Delsarte–Yudin bounds for 58 particles on the sphere S² with the logarithmic repulsion −ln r

N = 58 classical particles lie on the unit sphere in ℝ³, and r is the chord between two. The energy E sums −ln r over all 1653 pairs, and E₀ is its minimum.

Bounds are rounded outwards (lower ones down, upper ones up). Gaps come from the printed bounds, and shares of the gap are rounded so that they add up.

With t = x·y = 1 − r²/2, a pair has f(t) = −½ ln(2 − 2t). The zonal polynomials of S² are P₁ = t, P₂ = (3t² − 1)/2, P₃ = (5t³ − 3t)/2, P₄ = (35t⁴ − 30t² + 3)/8, P₅ = (63t⁵ − 70t³ + 15t)/8, P₆ = (231t⁶ − 315t⁴ + 105t² − 5)/16, P₇ = (429t⁷ − 693t⁵ + 315t³ − 35t)/16, … By the addition theorem, each structure factor S_k = 1 + (1/29) Σ_pairs P_k(t) is a sum of squares. For h = Σ c_k P_k,
E = 1682 c₀ − 29 h(1) + Σ_pairs (f − h) + 29 Σ_(k≥1) c_k S_k,
so E₀ ≥ 1682 c₀ − 29 h(1) if h ≤ f and c₁, c₂, … ≥ 0.

Where should h touch f? The uniform moments are ⟨t^j⟩ = 0, 1/3, 0, 1/5, 0, 1/7, 0, 1/9, 0, … If S₁ to S_m vanished, a particle's 57 partners would have Σ t^j = 58⟨t^j⟩ − 1 = −1, 55/3, −1, 53/5, −1, 51/7, −1, 49/9, −1, … up to j = m. Rule m, the Gauss or Radau quadrature for these sums, puts w partners at each root t of a polynomial. As f's derivatives are nonnegative, its Hermite interpolant there is an h ≤ f. Each has c_k ≥ 0, and proves E₀ ≥ 29 Σ w f. The last column is the rule's own 1 + Σ w P_(m+1)(t), which no real configuration can make negative. The table skips some m, and its entries are calculated from the unrounded t and w.
m | polynomial | t (w) | f(t) | lower bound | S_(m+1)
1 | 57t + 1 | −0.018 (57) | −0.3553 | −588 | −27
2 | (t + 1)(42t − 13) | −1 (14.24), 0.310 (42.76) | −0.6931, −0.1614 | −487 | −30
3 | 81t² + 3t − 26 | −0.585 (28.45), 0.548 (28.55) | −0.5770, 0.05084 | −434.0 | −20
4 | (t + 1)(65t² − 23t − 13) | −1 (6.32), −0.304 (29.14), 0.658 (21.55) | −0.6931, −0.4793, 0.1897 | −413.5 | −22
7 | 735t⁴ + 70t³ − 600t² − 30t + 57 | −0.865 (9.83), −0.357 (18.43), 0.306 (18.48), 0.820 (10.26) | −0.6581, −0.4992, −0.1637, 0.5113 | −389.96 | −13
10 | (t + 1)(1617t⁵ − 420t⁴ − 1470t³ + 280t² + 245t − 20) | −1 (1.54), −0.811 (8.87), −0.417 (13.49), 0.078 (14.55), 0.543 (11.89), 0.867 (6.66) | −0.6931, −0.6436, −0.5208, −0.3062, 0.04517, 0.6634 | −385.768 | −9.1
12 | (t + 1)(1716t⁶ − 99t⁵ − 1980t⁴ + 90t³ + 540t² − 15t − 20) | −1 (1.07), −0.868 (6.27), −0.582 (10.07), −0.195 (12.05), 0.224 (11.9), 0.602 (9.71), 0.876 (5.93) | −0.6931, −0.6591, −0.5759, −0.4355, −0.2195, 0.1146, 0.6964 | −385.315 | −1.8
13 | degree 7 | −0.968 (2.45), −0.818 (6.27), −0.541 (9.67), −0.169 (11.59), 0.236 (11.56), 0.606 (9.56), 0.876 (5.9) | −0.6851, −0.6456, −0.5627, −0.4246, −0.2119, 0.1187, 0.6978 | −385.302 | 8.8
At m = 14, the rule has a root outside (−1, 1). Rule 13 has S₁₅ = 9.4, S₁₆ = −7.3, S₁₇ = −0.12, S₁₈ = 0.58, S₁₉ = −0.51.

For an explicit h of degree 7, round the nodes to −0.9, −0.9, −0.4, −0.4, 0.3, 0.3, 0.8, 0.8 (doubled where h is tangent). Calculated unrounded and shown to 5 decimals, f's divided differences are
order 0: −0.6675, −0.6675, −0.51481, −0.51481, −0.16824, −0.16824, 0.45815, 0.45815
order 1: 0.26316, 0.30538, 0.35714, 0.49511, 0.71429, 1.25276, 2.5
order 2: 0.08445, 0.10352, 0.19709, 0.31312, 1.07695, 2.49447
order 3: 0.03815, 0.07797, 0.16575, 0.63653, 2.83504
order 4: 0.03319, 0.07315, 0.39232, 1.83209
order 5: 0.0333, 0.18775, 1.19981
order 6: 0.09085, 0.59533
order 7: 0.29675
h = −0.6675 + 0.26316(t + 0.9) + 0.08445(t + 0.9)² + 0.03815(t + 0.9)²(t + 0.4) + 0.03319(t + 0.9)²(t + 0.4)² + 0.0333(t + 0.9)²(t + 0.4)²(t − 0.3) + 0.09085(t + 0.9)²(t + 0.4)²(t − 0.3)² + 0.29675(t + 0.9)²(t + 0.4)²(t − 0.3)²(t − 0.8)
= −0.3486 + 0.50207t + 0.28889t² + 0.15533t³ − 0.10988t⁴ + 0.01914t⁵ + 0.44695t⁶ + 0.29675t⁷
= −0.21043 + 0.70239 P₁ + 0.34264 P₂ + 0.19654 P₃ + 0.11419 P₄ + 0.0633 P₅ + 0.03096 P₆ + 0.01107 P₇.
Here f − h = (t + 0.9)²(t + 0.4)²(t − 0.3)²(t − 0.8)² f⁽⁸⁾(ξ)/40320 ≥ 0, h(1) = 1.2507 and E₀ ≥ −390.3.

Rule 13 violates S₁₆ ≥ 0. Linear programs go further, with h ≤ f proved in interval arithmetic.
degree | k > 13 held at S_k ≈ 0 | nearest shells t (w) with w ≥ 0.01, uncertified | lower bound | next S_k ≤ −0.002 (k ≤ 36) | seconds
16 | 16 | 0.24 (11.41), 0.606 (9.52), 0.876 (5.89) | −385.300 | S₁₇ = −7.4 | 0.1
17 | 16, 17 | 0.252 (10.75), 0.608 (9.42), 0.876 (5.88) | −385.296 | S₁₈ = −6.2 | 0.1
18 | 16, 17, 18 | 0.295 (7.36), 0.611 (9.19), 0.876 (5.87) | −385.291 | S₁₉ = −4.4 | 0.09
19 | 16, 17, 18, 19 | 0.392 (3.36), 0.616 (8.72), 0.877 (5.84) | −385.286 | S₂₀ = −3.1 | 0.1
36 | 15, 16, 17, 18, 19, 20, 21, 22, 23, 27, 31, 32, 33, 34, 35 | 0.544 (4.86), 0.644 (5.34), 0.877 (5.78) | −385.273 | – | 0.2

The best of 1000 numerical descents has, numerically, the point group D2, 15 kinds of site and the Delaunay coordinations 5 (×12), 6 (×46), with t from −1 to 0.898. Its verified energy gives −385.273 ≤ E₀ ≤ −385.132. Random positions average −319.27, so the correlation energy (the amount that the upper bound saves) is 65.86. Relative to the correlation energy, the gap is 308% at degree 1, 155% at 2, 74% at 3, 43% at 4, 7.3% at 7, 0.97% at 10, 0.28% at 12, 0.26% at 13, 0.26% at 16, 0.25% at 17, 0.24% at 18, 0.23% at 19 and 0.21% at 36.

Of the remaining gap of 0.141, Σ (f − h) supplies 45.7% (all shares are uncertified, and from unrounded values). Here the trial's pairs are assigned to the relaxed optimum's nearest shell in t, for the first 7 of 14:
r | partners, relaxed | partners, trial | share of gap
0.496 | 5.78 | 5.79 | 42.2%
0.844 | 5.34 | 5.38 | 2.5%
0.955 | 4.86 | 5.17 | 0.1%
1.142 | 0.53 | 1.72 | under 0.1%
1.241 | 9.08 | 6 | under 0.1%
1.356 | 2.71 | 4.9 | under 0.1%
1.491 | 2.43 | 3.45 | under 0.1%
The S_k supply 54.3%, with 25.8% from those that the next table leaves out. Forbidding P_k at degree 36 adds the last column to the relative gap. A 0 means zero within the solvers' tolerance.
k | c_k | relaxed S_k | trial S_k | share of gap | loss
1 | 0.724 | 0 | 0 | 0% | 915%
2 | 0.374 | 0 | 3.8×10⁻⁵ | 0.3% | 261%
11 | 0.00312 | 0 | 0.022 | 1.5% | 0.63%
12 | 0.000841 | 0 | 0.23 | 4.1% | 0.12%
13 | 0 | 0.38 | 3.1 | 0% | 0
14 | 0 | 12 | 5.9 | 0% | 0
15 | 0.000310 | 0 | 1.4 | 9.1% | 0.0023%
16 | 0.000648 | 0 | 0.59 | 7.9% | 0.022%
18 | 0.000812 | 0 | 0.33 | 5.6% | 0.018%

No slack term can exceed the gap, so a ground state has every r ≥ 0.24 (by interval bounds on the last f − h; the trial's least is 0.451) and S₁ ≤ 0.141/(29c₁) ≤ 0.0068, or |Σx| ≤ 0.63.